The Neumann gap of a polyomino of 21 squares

· · A · · · ·
· · B C · · ·
· · · D E F G
H · I J · · ·
K L M N · · ·
O P · Q R S ·
T · · U · · ·

With ∂ψ/∂n = 0 on the boundary of these 21 unit squares, the continuum −∇² has λ₁ = 0. Bound λ₂. How good are the upper bounds from its area and moments?

Bounds are rounded outwards (lower ones down, upper ones up). Widths and ratios come from the printed bounds.

Let m be the mean of ψ on a square. Over adjacent pairs, Σ(m − m′)² ≤ ∫|∇ψ|², and the variance within the squares is at most ∫|∇ψ|²/π². Adding the variances between and within them gives 1/λ₂ ≤ 1/a + 1/π², where a is the gap of the squares' graph Laplacian.

Dropping IM and OP leaves a tree. Join every pair of squares by its path. By Cauchy–Schwarz, 21/a is at most the largest total length of the paths through one link.

link | smaller side | sizes | each side's summed distances to it | total length
JN | ABCDEFGIJ | 9, 12 | 20, 30 | 9×12 + 12×20 + 9×30 = 618
DJ | ABCDEFG | 7, 14 | 12, 43 | 7×14 + 14×12 + 7×43 = 567
MN | HKLMOPT | 7, 14 | 15, 37 | 7×14 + 14×15 + 7×37 = 567
LM | HKLOPT | 6, 15 | 9, 51 | 6×15 + 15×9 + 6×51 = 531
KL | HKOT | 4, 17 | 4, 67 | 4×17 + 17×4 + 4×67 = 404
NQ | QRSU | 4, 17 | 4, 51 | 4×17 + 17×4 + 4×51 = 340
CD | ABC | 3, 18 | 3, 63 | 3×18 + 18×3 + 3×63 = 297
DE | EFG | 3, 18 | 3, 63 | 3×18 + 18×3 + 3×63 = 297
KO | OT | 2, 19 | 1, 85 | 2×19 + 19×1 + 2×85 = 227
BC | AB | 2, 19 | 1, 81 | 2×19 + 19×1 + 2×81 = 219
EF | FG | 2, 19 | 1, 81 | 2×19 + 19×1 + 2×81 = 219
QR | RS | 2, 19 | 1, 69 | 2×19 + 19×1 + 2×69 = 195
OT | T | 1, 20 | 0, 104 | 20 + 104 = 124
AB | A | 1, 20 | 0, 100 | 20 + 100 = 120
FG | G | 1, 20 | 0, 100 | 20 + 100 = 120
RS | S | 1, 20 | 0, 88 | 20 + 88 = 108
HK | H | 1, 20 | 0, 87 | 20 + 87 = 107
LP | P | 1, 20 | 0, 74 | 20 + 74 = 94
QU | U | 1, 20 | 0, 71 | 20 + 71 = 91
IJ | I | 1, 20 | 0, 61 | 20 + 61 = 81

So a ≥ 7/206 and λ₂ ≥ 0.0338. The full Laplacian has the diagonal (1, 2, 2, 3, 2, 2, 1, 1, 2, 3, 3, 3, 3, 3, 3, 2, 3, 2, 1, 1, 1). With 0.0738 taken off it, the pivots are 0.926, 0.847, 0.745, 1.58, 1.29, 1.15, 0.060, 0.926, 1.93, −1.74, 1.85, 2.38, 2.14, 3.27, 2.24, 0.692, 2.62, 1.54, 0.279, 0.0074, 0.028. Only J's is negative, so a > 0.0738 and λ₂ ≥ 0.0732. From above, try a bilinear ψ with these corner values:

  ·   ·  20  20   ·   ·   ·   ·
  ·   ·  19  19  17   ·   ·   ·
  ·   ·  19  16  15  18  22  23
−16 −17  −2   4  10  18  22  23
−16 −15  −6  −2   0   ·   ·   ·
−16 −15 −11  −5  −5  −7  −7   ·
−17 −16 −15  −6  −6  −7  −7   ·
−17 −18   ·  −7  −7   ·   ·   ·

Summed from A to U, ∫|∇ψ|² = (6 + 36 + 52 + 520 + 244 + 96 + 6 + 10 + 304 + 496 + 6 + 316 + 250 + 106 + 12 + 84 + 6 + 16 + 0 + 10 + 6)/6 = 1291/3, ∫ψ² = (13692 + 12006 + 10126 + 4804 + 8488 + 14448 + 18228 + 9220 + 232 + 568 + 8652 + 5122 + 1420 + 376 + 9222 + 7350 + 1092 + 1414 + 1764 + 10408 + 1524)/36 = 35039/9 and ∫ψ = 1/4. Without its mean, ψ gives λ₂ ≤ 0.111. On triangles of diameter h, Crouzeix–Raviart elements with Liu's correction, and conforming linear ones, give these lower and upper bounds:

h | edges | lower | upper | width/upper | time
1 | 146 | 0.083 | 0.112 | 26% | 10 ms
1/2 | 544 | 0.090 | 0.102 | 12% | 30 ms
1/4 | 2096 | 0.0936 | 0.0982 | 4.7% | 50 ms
1/8 | 8224 | 0.0949 | 0.0967 | 1.9% | 0.4 s (also bounding λ₃ to λ₆)

From the picture's lower left corner, the centroid is (125/42, 43/14), the variances of x and y are 5291/1764 and 1705/588, and their covariance is 107/147. So x + y, less its mean, gives λ₂ ≤ 0.272, which is 2.8 times the table's 0.0967. The disc of equal area (Szegő–Weinberger) gives 1.8412²π/21 ≤ 0.508, or 5.3 times.